Critical couplings of the finite-range well −r² ln r in two dimensions, from Birman–Schwinger traces

In the continuum in two dimensions, H = −∇² − g v(r) (ħ = 1, mass ½), with v(r) = −r² ln r for r < 1 and v = 0 beyond. Bound states with |m| = 1 appear at couplings g₁ < g₂ < …. Bound the first two from the sums Tₙ = Σⱼ gⱼ⁻ⁿ, then repeat for |m| = 2 and for |m| = 3.

Bounds are rounded outwards (lower ones down, upper ones up). Percentages come from the printed numbers.

At zero energy the radial function is r f, with f″ + 3f′/r = −g v f and f(0) = 1. It joins 1/r at r = 1 when the Jost function D(g) = f(1) + f′(1)/2 vanishes. In f = Σ(−g)ⁿfₙ, with f₀ = 1, the step from v fₙ to fₙ₊₁ turns r^p into r^(p+2)/((p + 2)(p + 4)). Logarithms follow by differentiating in p. With D = Σ(−g)ⁿdₙ, so that dₙ₊₁ = ∫₀¹ r v fₙ dr/2:

v f₀ = −r² ln(r)
f₁ = 5r⁴/288 − r⁴ ln(r)/24
d₁ = 1/32 = 0.03125
v f₁ = −5r⁶ ln(r)/288 + r⁶ ln²(r)/24
f₂ = 17r⁸/192000 − 13r⁸ ln(r)/28800 + r⁸ ln²(r)/1920
d₂ = 5/36864 + 1/12288 = 1/4608 ≈ 0.0002170139
d₃ = 641/995328000, d₄ ≈ 1.053753×10⁻⁹, d₅ ≈ 1.090108×10⁻¹²

Decimals are shown rounded, and later steps use unrounded values. D is the determinant Π(1 − g/gⱼ) of a positive kernel, so T₁ = d₁, T₂ = d₁T₁ − 2d₂, and so on by Newton's identities:

T₂ = 1/1024 − 1/2304 = 5/9216 ≈ 0.00054253472
T₃ = 5/294912 − 1/147456 + 641/331776000 = 251/20736000 ≈ 0.000012104552
T₄ ≈ 3.7826726×10⁻⁷ − 1.1773757×10⁻⁷ + 2.012528×10⁻⁸ − 4.21501×10⁻⁹ ≈ 2.7643996×10⁻⁷
T₅ ≈ 6.3338106×10⁻⁹

Positivity means Tₙ^(−1/n) < g₁ < Tₙ₋₁/Tₙ. By Bonferroni's inequalities, the first zero of D cut off at order n is a lower bound for odd n and an upper one for even n. A validated node count gives 43.619113 < g₁ < 43.619114, and brackets give each printed bound's relative error, from the middle of that interval.

n | Tₙ^(−1/n) | Tₙ₋₁/Tₙ | zero at order n
1 | 32.0 (27%) | none | 32.0 (27%)
2 | 42.93 (1.6%) | 57.6 (32%) | 48.0 (10%)
3 | 43.552 (0.15%) | 44.9 (2.9%) | 43.39 (0.53%)
4 | 43.6113 (0.018%) | 43.79 (0.39%) | 43.630 (0.025%)
5 | 43.61812 (0.0023%) | 43.646 (0.062%) | 43.61877 (0.00079%)

Four traces also define a 2×2 Ritz problem, (T₁ − gT₂)(T₃ − gT₄) = (T₂ − gT₃)², or g² − 599.0623g + 24268.73 = 0. Its roots G₁ ≈ 43.699 and G₂ ≈ 555.36 give g₁ ≤ 43.699, 2.1 times closer than T₃/T₄, and g₂ ≤ 556. Taking G₂⁻⁴ ≈ 1.05×10⁻¹¹ out of T₄ raises that trace's bound from 43.61137 to g₁ ≥ 43.61179, which removes 5.4% of its error. Taking G₁⁻² ≈ 0.00052367 out of T₂ gives g₂ ≥ 230, which is 14% below the node count's g₂ ≈ 268.86.

For |m| = 2, the divisor is (p + 2)(p + 6) and D = f(1) + f′(1)/4:
v f₀ = −r² ln(r)
f₁ = 3r⁴/256 − r⁴ ln(r)/32
d₁ = 1/64 = 0.015625
v f₁ = −3r⁶ ln(r)/256 + r⁶ ln²(r)/32
f₂ = 83r⁸/1769472 − 19r⁸ ln(r)/73728 + r⁸ ln²(r)/3072
d₂ = 3/65536 + 1/32768 = 5/65536 ≈ 0.00007629395
d₃ = 61/339738624, d₄ = 689/2783138807808
T₂ = 1/4096 − 5/32768 = 3/32768 ≈ 0.00009155273
T₃ = 3/2097152 − 5/4194304 + 61/113246208 = 11/14155776 ≈ 7.770680×10⁻⁷
T₄ = 11/905969664 − 15/2147483648 + 61/21743271936 − 689/695784701952 = 539/77309411328 ≈ 6.971984×10⁻⁹
Then g² − (705024/643)g + 771489792/7073 = 0, so 109.44 ≤ g₁ ≤ 110.7 and, from T₂, 318 ≤ g₂ ≤ 986.

For |m| = 3, the divisor is (p + 2)(p + 8) and D = f(1) + f′(1)/6:
v f₀ = −r² ln(r)
f₁ = 7r⁴/800 − r⁴ ln(r)/40
d₁ = 1/96 ≈ 0.01041667
v f₁ = −7r⁶ ln(r)/800 + r⁶ ln²(r)/40
f₂ = 251r⁸/8780800 − 13r⁸ ln(r)/78400 + r⁸ ln²(r)/4480
d₂ = 7/307200 + 1/61440 = 1/25600 = 0.0000390625
d₃ = 863/11379916800, d₄ ≈ 8.999122×10⁻¹¹
T₂ = 1/9216 − 1/12800 = 7/230400 ≈ 0.00003038194
T₃ = 7/22118400 − 1/2457600 + 863/3793305600 = 13/94832640 ≈ 1.370836×10⁻⁷
T₄ ≈ 1.4279542×10⁻⁹ − 1.1867947×10⁻⁹ + 7.899516×10⁻¹⁰ − 3.599649×10⁻¹⁰ ≈ 6.711462×10⁻¹⁰
Then g² − 1767.712g + 315791.6 = 0, so 196.48 ≤ g₁ ≤ 201.7 and, from T₂, 415 ≤ g₂ ≤ 1567.

In these two cases node counts give g₁ ≈ 109.60 and 197.33, and g₂ ≈ 399.83 and 551.91, so g₂/g₁ goes from 6.16 to 3.65 and 2.80. Bargmann's 1/T₁ now falls short of g₁ by 42% and 51%, and T₂^(−1/2) by 4.6% and 8.1%. Since 201.7 < 230, the first |m| = 3 level binds before the second |m| = 1 level.